Gap of a frustration-free condensate with 3 modes

N bosons with annihilators a, b, c have the Hamiltonian H/N, where H = B₁†B₁ + 2B₂†B₂ + 2B₃†B₃ and
B₁ = a² − ac
B₂ = ab − ac
B₃ = b² − c²
Bound the least nonzero level Δ as N → ∞.

All bounds are rounded outwards (lower ones down, upper ones up). The percentage width comes from the printed bounds.

H is a sum of positive terms hᵢⱼ, one for each pair of particles. On monomials in the creation operators it acts by differentiation, and is an integer matrix. Two particles: H = [[2,0,−1], [0,2,−2], [−2,−2,3]] on a²,ab,ac; H = [[4,−4], [−4,4]] on b²,c²; and H = 0 on any other pair. So a pair term has norm 8.

Upper bounds. A condensate φ on which every B vanishes has zero energy. Move one boson to an eigenvector of the weighted sum of ∇B∇Bᵀ/|φ|². That state is an eigenstate of H/N up to an error of order 1/√N, so each nonzero eigenvalue x is at least Δ. A search for condensates with low x gave these examples. By amplitudes a:b:c,
0:1:1 has [[1,0,0], [0,8,−8], [0,−8,8]]/2, x(2x − 1)(x − 8) = 0, so Δ ≤ 1/2.
1:1:1 has [[1,0,−1], [0,10,−10], [−1,−10,11]]/3, x(3x² − 22x + 10) = 0, so Δ ≤ (11 − √91)/3 ≤ 0.4869.

Lower bounds. H² sums products of pair terms that coincide (≥ 0), share one particle (T) or are disjoint (R ≥ 0). If T + tR ≥ κH for n particles and some fixed t, averaging over the n-subsets of N particles gives T + tR(n − 3)/(N − 3) ≥ κH(N − 2)/(n − 2). For large N the left side is at most H², so Δ ≥ κ/(n − 2). For n = 3, κ is the least generalized eigenvalue away from the zero mode. On the classes of connected states on which H acts, leaving out repeated spectra:
a³,a²b,a²c,ab²,abc,ac²: H = [[6,0,−2,0,0,0], [0,6,−4,0,−1,0], [−6,−4,8,0,0,−2], [0,0,0,8,−2,−4], [0,−2,0,−4,5,−4], [0,0,−2,−4,−2,10]], T = [[30,4,−18,0,0,4], [12,32,−36,0,−6,12], [−54,−36,60,8,6,−26], [0,0,8,40,−8,−32], [0,−12,12,−16,20,−24], [12,12,−26,−32,−12,66]], 17κ⁵ − 374κ⁴ + 2915κ³ − 9390κ² + 9260κ + 4916 = 0, κ = −0.3728
b³,bc²: H = [[12,−4], [−12,4]], T = [[96,−32], [−96,32]], κ = 8
That proves nothing.
For n = 4, t = 1, κ is the least generalized eigenvalue away from the zero mode. On the classes of connected states on which H acts:
the 10 states connected to a⁴: κ = −0.3415
b⁴,b²c²,c⁴: H = [[24,−4,0], [−24,8,−24], [0,−4,24]], T + R = [[480,−96,96], [−576,192,−576], [96,−96,480]], (κ − 16)(κ − 24) = 0, κ = 16
b³c,bc³: H = [[12,−12], [−12,12]], T + R = [[192,−192], [−192,192]], κ = 16
That proves nothing.

Lower bounds on Δ as n grows. Knabe's version uses only the n-particle gap ε and the pair term's norm, and the other columns are κ/(n − 2):
n | largest matrix | gap ε of H ≥ | Knabe (ε − 8)/(n − 2) | t = 0 | t = 1 | t = 100 | seconds
3 | 6 | 2.397 | none | fails (≈ −0.37) | fails (≈ −0.37) | fails (≈ −0.37) | 0.02
4 | 10 | 2.526 | none | fails (≈ −0.18) | fails (≈ −0.17) | fails (≈ −0.13) | 0.01
5 | 15 | 2.638 | none | fails (≈ −0.11) | fails (≈ −0.088) | fails (≈ −0.0089) | 0.01
7 | 28 | 2.896 | none | fails (≈ −0.046) | fails (≈ −0.0074) | 0.140 | 0.02
10 | 55 | 3.413 | none | fails (≈ −0.011) | 0.0579 | 0.279 | 0.04
15 | 120 | 4.647 | none | 0.0125 | 0.129 | 0.404 | 0.1
25 | 325 | 8.417 | 0.0181 | 0.0288 | 0.237 | 0.476 | 0.8

So 0.476 ≤ Δ ≤ 0.4869, a width of 2.2% of the upper bound. A worst state (uncertified) at n = 25, t = 100 has mean composition 26:37:37%, against 33:33:33% (100% in all before rounding) for the best condensate above.